Exactly solvable pieces for the spin-2 Heisenberg model on a bond-depleted checkerboard lattice, J = (1, 1, 1, 1/2)

Spins 2 sit on an infinite checkerboard lattice with 1/3 of its bonds removed. Its 2D cell has four sites (A1, A2, B, C), and B(1,0) is B shifted by (1,0) cells. Each cell's eight bonds form four symmetry classes:
class 1, J₁ = 1: A1–B, A2–B (making three-site paths)
class 2, J₂ = 1: A1–B(1,0), A2–B(1,0) (making three-site paths)
class 3, J₃ = 1: A1–C, A2–C(0,1) (making three-site paths)
class 4, J₄ = 1/2: A1–A1(1,0), A2–A2(1,0) (making chains)
H = Σ J Sᵢ·Sⱼ counts each bond once, with ħ = 1. Bound the ground-state energy per site, e.

Decimal bounds are rounded outwards (lower ones down, upper ones up). Gaps and percentages come from the printed numbers.

Let cₖ be the mean of ⟨S·S⟩ over class k. The classes have 1/2, 1/2, 1/2 and 1/2 bonds per site, so e = (1/2)c₁ + (1/2)c₂ + (1/2)c₃ + (1/4)c₄. An operator inequality on a small piece, averaged over its symmetry copies, constrains c₁, c₂, c₃ and c₄ in any state. Minimizing e under such constraints gives a lower bound. A piece's sites are numbered as listed, and a sum of spins shares its letter with its quantum number.

Single bonds allow −6 ≤ c₁, c₂, c₃, c₄ ≤ 4, so e ≥ −21/2, with the optimum c = (−6, −6, −6, −6).

Stars.
(a) On the three-arm star {A1, B, C, B(1,0)}, K = S₂+S₃+S₄ and T = S₁+K give S₁·K = (1/2)T(T+1) − (1/2)K(K+1) − 3, with minimum −14 at (K, T) = (6, 4) (next −12 at (5, 3), then −10 at (4, 2)). Its bonds 1–2 (class 1), 1–4 (class 2) and 1–3 (class 3) give c₁ + c₂ + c₃ ≥ −14, which the last optimum's −18 violates.
(b) On the four-arm star {A1, B, C, A1(1,0), B(1,0)}, K = S₂+S₃+S₄+S₅ and T = S₁+K give S₁·K = (1/2)T(T+1) − (1/2)K(K+1) − 3, with minimum −18 at (K, T) = (8, 6) (next −16 at (7, 5), then −14 at (6, 4)). Its bonds 1–2 (class 1), 1–5 (class 2), 1–3 (class 3) and 1–4 (class 4) give c₁ + c₂ + c₃ + c₄ ≥ −18, which the last optimum's −24 violates.
By (a) and (b), e = (1/4)(c₁ + c₂ + c₃) + (1/4)(c₁ + c₂ + c₃ + c₄) ≥ −7/2 − 9/2 = −8, now at c = (−4, −5, −5, −4).

Simplices.
(c) On the triangle {A1, B, A1(−1,0)}, T = S₁+S₂+S₃ gives S₁·S₂ + S₁·S₃ + S₂·S₃ = (1/2)T(T+1) − 9, with minimum −9 at T = 0 (next −8 at 1, then −6 at 2). Its bonds 1–2 (class 1), 2–3 (class 2) and 1–3 (class 4) give c₁ + c₂ + c₄ ≥ −9, which the last optimum's −13 violates.
The new optimum also rests on a piece of an earlier kind.
(d) On the two-arm star {C, A1, A2(0,−1)}, K = S₂+S₃ and T = S₁+K give S₁·K = (1/2)T(T+1) − (1/2)K(K+1) − 3, with minimum −10 at (K, T) = (4, 2) (next −8 at (3, 1), then −7 at (4, 3)). Its two bonds of class 3 give 2c₃ ≥ −10, which the last optimum's −10 just meets.
By (d), (a) and (c), e = (1/8)(2c₃) + (1/4)(c₁ + c₂ + c₃) + (1/4)(c₁ + c₂ + c₄) ≥ −5/4 − 7/2 − 9/4 = −7, now at c = (−4, −5, −5, 0).

Complete multipartite pieces gain nothing, as c = (−4, −5, −5, 0) still satisfies the one inequality kept for these pieces: 2c₁ + 2c₂ ≥ −20, from equal weights on the square {A1, A2, B, B(1,0)} (opposite corners first).

Pieces with weighted inner bonds.
(e) On the bow tie {B, A1, A1(−1,0), A2, A2(−1,0)}, K = S₂+S₃, L = S₄+S₅, M = K+L and T = S₁+M give 2S₁·M + S₄·S₅ + S₂·S₃ = T(T+1) − M(M+1) + (1/2)L(L+1) + (1/2)K(K+1) − 18, with minimum −28 at (K, L, M, T) = (3, 3, 6, 4), (3, 4, 7, 5) and (4, 4, 8, 6) (next −27 at (2, 3, 5, 3) and (2, 4, 6, 4)), up to swapping like groups of sites. Its bonds 1–2, 1–4 (class 1), 1–3, 1–5 (class 2) and 2–3, 4–5 (class 4), counted with their weights, give 4c₁ + 4c₂ + 2c₄ ≥ −28, which the last optimum's −36 violates.
By (d) and (e), e = (1/4)(2c₃) + (1/8)(4c₁ + 4c₂ + 2c₄) ≥ −5/2 − 7/2 = −6, now at c = (−4, −5, −5, 4).

Trial states give upper bounds.
Put B and C down and A1 and A2 up in every cell. Then 2 of 2, 2 of 2, 2 of 2 and 0 of 2 bonds are antiparallel, so c = (−4, −4, −4, 4) and e ≤ −5.
On each antiparallel bond, with i up and j down, now apply exp(−2iθ SˣᵢSʸⱼ), and write s = sin θ, u = cos θ. These gates commute, and a partner of spin S shortens a site's mean spin by u^(2S). Summing 2S over a site's partners gives m = 12 (A1, A2), 16 (B) and 8 (C). With g = uᵐ⁻¹, a gated bond's ⟨S·S⟩ is multiplied by gᵢgⱼ + s(gᵢ + gⱼ), and any other's by u^(2S) for each partner that its ends don't share:
  c₁ = −4u²⁶ − 4su¹¹ − 4su¹⁵
  c₂ = −4u²⁶ − 4su¹¹ − 4su¹⁵
  c₃ = −4u¹⁸ − 4su⁷ − 4su¹¹
  c₄ = 4u¹⁶
At s = 0.09, c ≈ (−4.2816, −4.2816, −4.4118, 3.7480) and e ≤ −5.5505.
Or isolate the square {A1, A2, B, B(1,0)} and the bonds {A2(0,1), C(0,2)} and {A1(0,1), C(0,1)}, repeated by (2,0) and (1,−1). Rotation-averaged ground states make all other bonds vanish. On {A1, A2, B, B(1,0)}, K = S₁+S₂, L = S₃+S₄ and T = K+L give K·L = (1/2)T(T+1) − (1/2)L(L+1) − (1/2)K(K+1), with minimum −20 at (K, L, T) = (4, 4, 0). So e ≤ (−20 − 2 × 6)/8 = −4.

Each row keeps the pieces above it, except in the last column. Gaps run from the exact fractions above to the −5.5505 of the gated state, relative to its magnitude.
pieces added | inequalities kept for these pieces (the strongest for each left side) | e ≥ | gap | e ≥ from these and single bonds
single bonds | 8 | −10.5000 | 89% | −10.5000
stars | 24 | −8.0000 | 44% | −8.0000
simplices | 1 | −7.0000 | 26% | −8.2500
complete multipartite pieces | 1 | −7.0000 | 26% | −9.5000
pieces with weighted inner bonds | 188 | −6.0000 | 8.1% | −6.5000
The last column also rests on:
  for simplices, e = (1/4)c₁ + (1/4)c₂ + (1/2)c₃ + (1/4)(c₁ + c₂ + c₄) ≥ −3/2 − 3/2 − 3 − 9/4 = −33/4
  for complete multipartite pieces, e = (1/2)c₃ + (1/4)c₄ + (1/4)(2c₁ + 2c₂) ≥ −3 − 3/2 − 5 = −19/2
  for pieces with weighted inner bonds, e = (1/2)c₃ + (1/8)(4c₁ + 4c₂ + 2c₄) ≥ −3 − 7/2 = −13/2
Of the inequalities kept in all rows together, 208 aren't printed above, as no bound in the table needs them.

So −6.0000 ≤ e ≤ −5.5505. The gated state leaves slack 1.1764 in (d) and 1.2432 in (e). Multiplied by 1/4 and 1/8, that is 65% and 35% of the gap of 0.4495. With e ≤ −5.5505, single bonds and the lettered inequalities force c₁ ≤ 2.798; c₂ ≤ 2.798; −5.000 ≤ c₃ ≤ −4.101; c₄ ≥ −5.798. Separable pairs have c₃ ≥ −4, so there are entangled bonds in class 3.